Sturmian bounds for He₂H₆⁹⁺ as a piece of the diamond lattice

Nuclei 1–8, of charges 1, 1, 1, 2, 2, 1, 1, 1, are fixed at (0,2,3), (1,1,2), (2,0,3), (2,2,1), (3,3,2), (3,5,0), (4,4,1) and (5,3,0), in units of 1.5/√3. An electron in ℝ³, at distances r₁, …, r₈ from them, has H = −½Δ − 1/r₁ − 1/r₂ − 1/r₃ − 2/r₄ − 2/r₅ − 1/r₆ − 1/r₇ − 1/r₈ in atomic units. We enclose its ground energy E.

Bounds are rounded outwards (lower ones down, upper ones up), and the ratios Mv/v up for E's lower bound and down for its upper one. Gaps and percentages of −E come from the printed bounds.

The point group C₂h makes the sites within {1,3,6,8}, {2,7} and {4,5} equivalent. The table gives the distances Rᵢⱼ, the potential of the other charges Zⱼ, and ⟨H⟩ (rounded up) in each nucleus's own 1s orbital. Distances, overlaps and matrices are shown rounded, but used unrounded.
site | to 1 | to 2 | to 3 | to 4 | to 5 | to 6 | to 7 | to 8 | Σ Zⱼ/Rᵢⱼ | 1s energy
1 | 0 | 1.5 | 2.45 | 2.45 | 2.87 | 4.5 | 4.24 | 5.12 | 3.24 | −3.61
2 | 1.5 | 0 | 1.5 | 1.5 | 2.45 | 4.24 | 3.77 | 4.24 | 4.22 | −4.36
4 | 2.45 | 1.5 | 2.45 | 0 | 1.5 | 2.87 | 2.45 | 2.87 | 3.92 | −5.90
Site 4 gives E ≤ −5.90, and merging all 10 units of charge gives E ≥ −50.

In the inner product of −½Δ + k²/2, k/rᵢ = Σₙ Pᵢₙ/n, where Pᵢₙ projects on the n² Sturmians of shell n about site i (hydrogen orbitals, all with exponent k). So H ≥ −k²/2 exactly when K = Σ ZᵢPᵢₙ/n is at most k (Birman–Schwinger). Past shell N, replacing 1/n by 1/(N+1) raises K and gives a lower bound on E, while replacing it by 0 gives an upper bound. As Σₙ Pᵢₙ = 1, either leaves a finite matrix.

For N = 1, K ≤ 5 + ½Σ ZᵢPᵢ₁, and that sum's nonzero eigenvalues are those of Mᵢⱼ = S(Rᵢⱼ)Zⱼ, with the overlap S(R) = (1+kR)e^(−kR). For a positive v, the top one lies between the least and greatest (Mv)ᵢ/vᵢ (Collatz–Wielandt). At k = 6.1, S(1.5) = 0.0011 and the rest are under 0.0005. With v = 1 the greatest ratio is 2.004. So K ≤ 5 + 2.004/2 ≤ 6.1, and E ≥ −18.605.
For the upper bound, K ≥ Σ ZᵢPᵢ₁. At k = 2.3, S(1.5) = 0.141, S(2.45) = 0.024, S(2.87) = 0.010, S(3.77) = 0.0016, S(4.24) = 0.00062 and the rest are under 0.0005. Here are M, with its columns summed over equivalent sites, and a v:
M | 1,3,6,8 | 2,7 | 4,5 | v | Mv/v
1 | 1.024 | 0.142 | 0.068 | 0 | –
2 | 0.284 | 1.002 | 0.330 | 1 | 2.321
4 | 0.068 | 0.165 | 2.283 | 4 | 2.323
So K reaches 2.321 ≥ 2.3, and E ≤ −2.645.

More shells, with k tuned, give these bounds in interval arithmetic. Only functions invariant under C₂h are needed, as the ground state is positive.
N | functions | tail 10/(N+1) | lower | upper | gap/(−E) | time
1 | 3 | 5 | −18.1 | −2.6 | 249% | 20 ms
2 | 13 | 10/3 | −11.0 | −3.4 | 122% | 20 ms
3 | 34 | 5/2 | −8.23 | −4.28 | 63% | 20 ms
4 | 70 | 2 | −7.10 | −4.94 | 35% | 30 ms
6 | 203 | 10/7 | −6.46 | −5.88 | 9.3% | 60 ms
8 | 444 | 10/9 | −6.34 | −6.14 | 3.2% | 0.2 s
12 | 1378 | 10/13 | −6.287 | −6.228 | 0.95% | 2.1 s
13 | 1729 | 5/7 | −6.283 | −6.235 | 0.77% | 3.3 s
From N = 8 to 13 the gap falls like N^−2.9. The upper bound passes site 4's −5.90 by N = 8. An uncertified Ritz calculation in 398 Gaussians gives −6.264.

A cut only misprices the weight beyond it. Here, uncertified, are the N = 13 trial state's weights ⟨Pᵢₙ⟩ in percent, the Gaussians' ⟨1/rᵢ⟩ = −∂E/∂Zᵢ, and the same derivative of the N = 2 lower bound.
site | n=1 | 2 | 3 | 4 | 5 | 6 | 7 | 8 | n>8 | ⟨1/rᵢ⟩ | at N=2
1 | <0.1 | 0.3 | 2.4 | 9.8 | 23.2 | 29.0 | 17.0 | 5.8 | 12.5 | 0.387 | 1.53
2 | 1.0 | 5.1 | 16.7 | 28.1 | 23.1 | 11.4 | 5.3 | 2.6 | 6.7 | 0.550 | 1.54
4 | 36.8 | 23.7 | 18.2 | 12.8 | 4.3 | 1.4 | 0.8 | 0.5 | 1.5 | 1.37 | 3.08
So ⟨−½Δ⟩ ≈ −6.264 + 4×0.387 + 2×0.550 + 4×1.37 ≈ 1.9. Cutting only some sites from 8 shells to 2 drops the lower bound from −6.340 to −8.403 for {1,3,6,8} (33% of −E), −6.967 for {2,7} (10%) and −6.730 for {4,5} (6.3%).

Multiplying every length by t, at N = 8, with the nuclear repulsion U ≥ 18.54/t:
t | E | gap/(−E) | E + U at least
0.25 | [−16.403, −16.376] | 0.16% | 57.7
0.5 | [−10.273, −10.215] | 0.57% | 26.8
0.75 | [−7.73, −7.61] | 1.6% | 16.9
1 | [−6.34, −6.14] | 3.3% | 12.2
1.25 | [−5.50, −5.19] | 6.0% | 9.33
1.5 | [−4.98, −4.48] | 11% | 7.38
2 | [−4.46, −3.49] | 28% | 4.81
E rises with t (Lieb–Simon), so each row's lower bound holds out to the next, starting from −50 at t = 0. That keeps E + U above He⁺'s −2 for all t ≤ 2.